Sum-rule bounds on the frontier π polarizability of juglone

Juglone, C₁₀H₆O₃, has the SMILES O=C1C=CC(=O)c2c(O)cccc12, whose order numbers its heavy atoms. It is held planar, with these (y, z) in Å: O1 (−1.76, 2.61), C2 (−0.74, 1.93), C3 (0.59, 2.59), C4 (1.74, 1.88), C5 (1.74, 0.41), O6 (2.82, −0.20), C7 (0.45, −0.29), C8 (0.41, −1.71), O9 (1.51, −2.46), C10 (−0.84, −2.36), C11 (−2.02, −1.62), C12 (−1.99, −0.22), C13 (−0.77, 0.44), H on O9 (2.29, −1.83). The other hydrogens lie on the outer bisectors, with C–H = 1.09 Å. Ĥ is the Coulomb Hamiltonian of 8 of its 14 valence π electrons (82 electrons in all are frozen) in 8 orbitals: π₄² π₅² π₆² π₇² of Hartree–Fock (RHF) in 6-31G, and the lowest 4 of the 6 virtual π combinations closest to the STO-3G space. Its rounded integrals define a finite-basis problem, not the continuum one. Energies are in Eh, with totals counted from E(RHF) = −606.511 Eh. The Fock levels are π₄ −0.496 (18% each on C12 and O9), π₅ −0.415 (37% on C4), π₆ −0.377 (26% each on C11 and C7), π₇ −0.337 (27% on C12), π₈ 0.048, π₉ 0.171 (25% on C8), π₁₀ 0.192 (19% on C3) and π₁₁ 0.270 (21% on C5). Percentages are uncertified weights of orbitals on atoms and, below, of vectors in excitations i → a of the RHF determinant (only the largest are listed).

ψ is the lowest of 1764 ¹A′ states (in Cs). An excited state n, at ω above it, has strength s = |⟨n|Y|ψ⟩|², where Y sums the electrons' coordinates. Bound α_yy = 2Σs/ω, and likewise α_zz, in atomic units, from the sums m_k = Σsωᵏ, which are expectation values in ψ, and a sharp floor under ω. Bounds are rounded outwards. Widths are taken from the printed bounds; other table entries, intermediate steps and diagnostics use unrounded values.

Y takes ψ into 1763 excited ¹A′ states, as 29% π₅ → π₈, 15% π₇ → π₁₁ and 14% π₆ → π₈. The lowest (80% π₇ → π₈) has ω ≥ Δ = 0.208. Both ψ and Δ come from an untimed diagonalization, and are then verified. The sums are m₀ = 10.9088, m₁ = 4.30968, m₂ = 1.81357 and m₃ = 0.831462. Putting every ω at Δ gives Unsöld's α_yy ≤ 2m₀/Δ = 21.818/0.208 ≈ 105. The mean is a₁ = m₁/m₀ = 0.39506, so by convexity α_yy ≥ 21.818/0.39506 ≈ 55.2. With the variance b₁² = m₂/m₀ − a₁² ≈ 0.01017, the worst case is a 2×2 matrix with elements a₁, b₁ and a* that has one level at Δ. That needs a* = 0.208 + 0.01017/(0.39506 − 0.208) ≈ 0.2624, so α_yy ≤ 21.818/(0.39506 − 0.01017/0.2624) ≈ 61.3. From m₃ the true element is a₂ ≈ 0.6411, and 21.818/(0.39506 − 0.01017/0.6411) ≈ 57.5 is a lower bound again. In general the sums through m_2k fix k Lanczos steps, and α_yy = 2m₀/(a₁ − b₁²/(a₂ − b₂²/…)). As the derivatives of 1/ω alternate in sign, this is too low when cut off after a_k (Gauss), and too high when closed by the a* that puts a pole at Δ (Radau):
k | a_k | b_k | a* | α_yy ≥ | ≤ | width/middle
1 | 0.3951 | 0.1009 | 0.2624 | 55.2 | 61.3 | 10%
2 | 0.6411 | 0.2850 | 0.4225 | 57.5 | 58.6 | 1.9%
3 | 0.7342 | 0.3507 | 0.6025 | 58.04 | 58.31 | 0.46%
4 | 1.160 | 0.4570 | 0.5824 | 58.151 | 58.217 | 0.11%
5 | 1.201 | 0.6484 | 0.8881 | 58.175 | 58.198 | 0.040%
6 | 1.416 | 0.6843 | 1.095 | 58.1858 | 58.1938 | 0.014%

The 6 steps take 18 ms. At k = 2, Gauss puts the rounded strengths 9.67 at 0.359 and 1.24 at 0.677, and Radau 1.04 at 0.208, 9.51 at 0.398 and 0.36 at 0.852. The uncertified spectrum's main lines are 1.28 at 0.305 (48% π₅ → π₈), 1.34 at 0.313 (26% π₇ → π₁₀) and 1.59 at 0.382 (24% π₅ π₇ → π₈²). Radau's pole at Δ gives 17% of its bound, but the real level only 4.2% of α_yy. The upper side has 38% of the unrounded slack. The oscillator strengths sum to 2m₁ = 8.62, against 8 active electrons, and Kirkwood's continuum formula 4m₀²/8 = 59.50 is no lower bound here: it exceeds the upper one.

Z takes ψ into 1763 excited ¹A′ states, as 23% π₆ → π₉, 23% π₇ → π₈ and 12% π₅ → π₈. The lowest (80% π₇ → π₈) has ω ≥ Δ = 0.208. Here m₀ = 9.086, so α_zz ≤ 18.17/0.208 ≈ 87.4, and then:
k | a_k | b_k | a* | α_zz ≥ | ≤ | width/middle
1 | 0.3724 | 0.1189 | 0.2940 | 48.8 | 56.1 | 14%
2 | 0.6098 | 0.3270 | 0.5466 | 52.0 | 53.8 | 3.4%
3 | 0.7935 | 0.3948 | 0.8396 | 53.03 | 53.48 | 0.84%
4 | 1.192 | 0.4847 | 0.8742 | 53.31 | 53.43 | 0.22%

By each table's last row, the difference α_yy − α_zz lies in [4.7558, 4.8838], and its sign is settled at k = 2. At a frequency ν < 0.208, 2/ω becomes 1/(ω − ν) + 1/(ω + ν). At k = 6, the ν² coefficient of α_yy lies in [479.6, 482.4], and α_yy(ν) in:
ν | k = 1 | k = 2 | k = 6
0.062 | [56.6, 64.3] | [59.2, 60.8] | [60.104, 60.127]
0.12 | [60.8, 76.0] | [64.4, 68.4] | [66.31, 66.47]
0.19 | [71.8, 188.5] | [78.8, 123.0] | [87.4, 95.5]